Enclosing the natural occupation numbers of HPN⁺

HPN⁺ is linear, in the order H–P–N along z. It has P–H = 1.44 Å and P–N = 1.49 Å. Ĥ is the Coulomb Hamiltonian of 10 electrons (12 more are frozen) in 9 orbitals: 5σ² 6σ² 7σ² 2π⁴ of Hartree–Fock (RHF) in cc-pVDZ, and the 4 virtual combinations closest to the STO-3G space. Its rounded integrals define a finite-basis problem, not the continuum one. Energies are in mEh, with totals counted from E(RHF) = −395.295 Eh. The Fock levels are 5σ −1447 (64% on N), 6σ −1079 (58% on P), 7σ −822 (76% on N), 2π −734 (53% on N), 8σ −158 (44% on H), 3π −143 (54% on P) and 9σ 462 (56% on P). Percentages are uncertified weights of orbitals on atoms and, below, of vectors in excitations i → a of the RHF determinant (only the largest are listed).

ψ is the lowest of 1436 ¹A₁ states (in C₂v), and n₁ ≥ … ≥ n₉ are the eigenvalues of its spin-summed one-electron density matrix. Given sharp floors L under its energy and β under the next level, bound them from the energies E and occupations of trial states φ: configuration interaction truncated by excitation rank. Bounds are rounded outwards. Widths are taken from the printed bounds; other table entries, intermediate steps and diagnostics use unrounded values.

As an exception, sums of occupations come from their rounded bounds. The margin (±) from Weyl's inequality is rounded up.

The second ¹A₁ level (91% 2π → 3π), rounded down, is β = 113. A verified Cholesky factorization of Ĥ − β plus a rank-one term proves that only ψ lies below it (this step needs the whole matrix, and is not timed below). A converged Temple bound gives L ≈ −170.8203. By Eckart, the angle between φ and ψ has sin²θ ≤ (E − L)/(β − L). Half of any orbital's occupation is a probability, sin²α, and no measurement separates two states by more than their angle, so α moves by at most θ. By min–max this holds for each n_k.

CISDTQ lies 1.1599 above L, so θ ≤ arcsin √(1.1599/283.820) ≈ 0.06398. Its n₆ = 0.0994 has α = 0.2248, so ψ's lies between 2 sin²(0.2248 − θ) and 2 sin²(0.2248 + θ), in [0.051, 0.163]. Its n₅ = 1.9056 has α = 1.3518, so ψ's lies between 2 sin²(1.3518 − θ) and 2 sin²(1.3518 + θ), in [1.844, 1.953]. Weyl's inequality with the trace distance gives only n₆ = 0.0994 ± 0.128, which does not even prove it positive. The last column divides by the uncertified true n₆ = 0.102.
φ | dimension | ms to find φ | E − L | θ ≤ | true θ (uncertified) | n₅ of φ | of ψ | n₆ of φ | of ψ | width/n₆
RHF | 1 | <0.1 | 171 | 0.888 | 0.38 | 2 | [0.796, 2] | 0 | [0, 1.204] | 12
CISD | 78 | 1 | 20.2 | 0.270 | 0.11 | 1.9330 | [1.615, 2] | 0.0703 | [0, 0.392] | 3.8
CISDT | 298 | 8 | 17.8 | 0.254 | 0.10 | 1.9323 | [1.639, 2] | 0.0724 | [0, 0.371] | 3.6
CISDTQ | 751 | 81 | 1.16 | 0.0640 | 0.022 | 1.9056 | [1.844, 1.953] | 0.0994 | [0.051, 0.163] | 1.1
CISDTQ5 | 1163 | 330 | 0.656 | 0.0482 | 0.016 | 1.9048 | [1.859, 1.942] | 0.1004 | [0.062, 0.147] | 0.83
CISDTQ56 | 1380 | 530 | 0.0146 | 0.00717 | 0.0019 | 1.9030 | [1.896, 1.910] | 0.1022 | [0.095, 0.109] | 0.14

With CISDTQ56's θ ≤ 0.00717:
occupation | φ's natural orbital | in φ | α | in ψ
n₁ | 89% 5σ | 1.9910 | 1.5038 | [1.9890, 1.9929]
n₂ | 96% 6σ | 1.9711 | 1.4503 | [1.9675, 1.9745]
n₃ | 91% 7σ | 1.9410 | 1.3981 | [1.9360, 1.9458]
n₄, n₅ | 100% 2π | 1.9030 | 1.3487 | [1.896, 1.910]
n₆, n₇ | 100% 3π | 0.1022 | 0.2280 | [0.095, 0.109]
n₈ | 95% 8σ | 0.0708 | 0.1893 | [0.065, 0.077]
n₉ | 95% 9σ | 0.0157 | 0.0888 | [0.0132, 0.0184]

The weak occupations, from n₆ on, add up to [0.268, 0.314], while 10 less the others gives [0.266, 0.316]. Between 0.02 and 1.98, a common rule for choosing active orbitals, lie n₂ to n₈, and provably no others. Lowering L by 0.1 would widen n₆ to [0.085, 0.121], by 1 to [0.056, 0.162] and by 10 to [0.003, 0.324].

Varying P–N, with new orbitals, CISDTQ56 gives:
P–N | E − L | β − L | θ ≤ | n₅ of φ | of ψ | n₆ of φ | of ψ
1.30 Å | 0.00525 | 289 | 0.00427 | 1.9353 (2π) | [1.9322, 1.9383] | 0.0695 (3π) | [0.0664, 0.0727]
1.49 Å | 0.0146 | 284 | 0.00717 | 1.9030 (2π) | [1.896, 1.910] | 0.1022 (3π) | [0.095, 0.109]
1.70 Å | 0.0379 | 222 | 0.0131 | 1.8473 (2π) | [1.833, 1.861] | 0.1575 (3π) | [0.143, 0.172]
2.00 Å | 0.105 | 165 | 0.0253 | 1.7196 (2π) | [1.683, 1.754] | 0.2834 (3π) | [0.249, 0.320]
2.40 Å | 0.229 | 94 | 0.0495 | 1.4882 (2π) | [1.399, 1.572] | 0.5118 (3π) | [0.428, 0.601]

So n₆ rises at each step from 1.30 Å to 2.40 Å.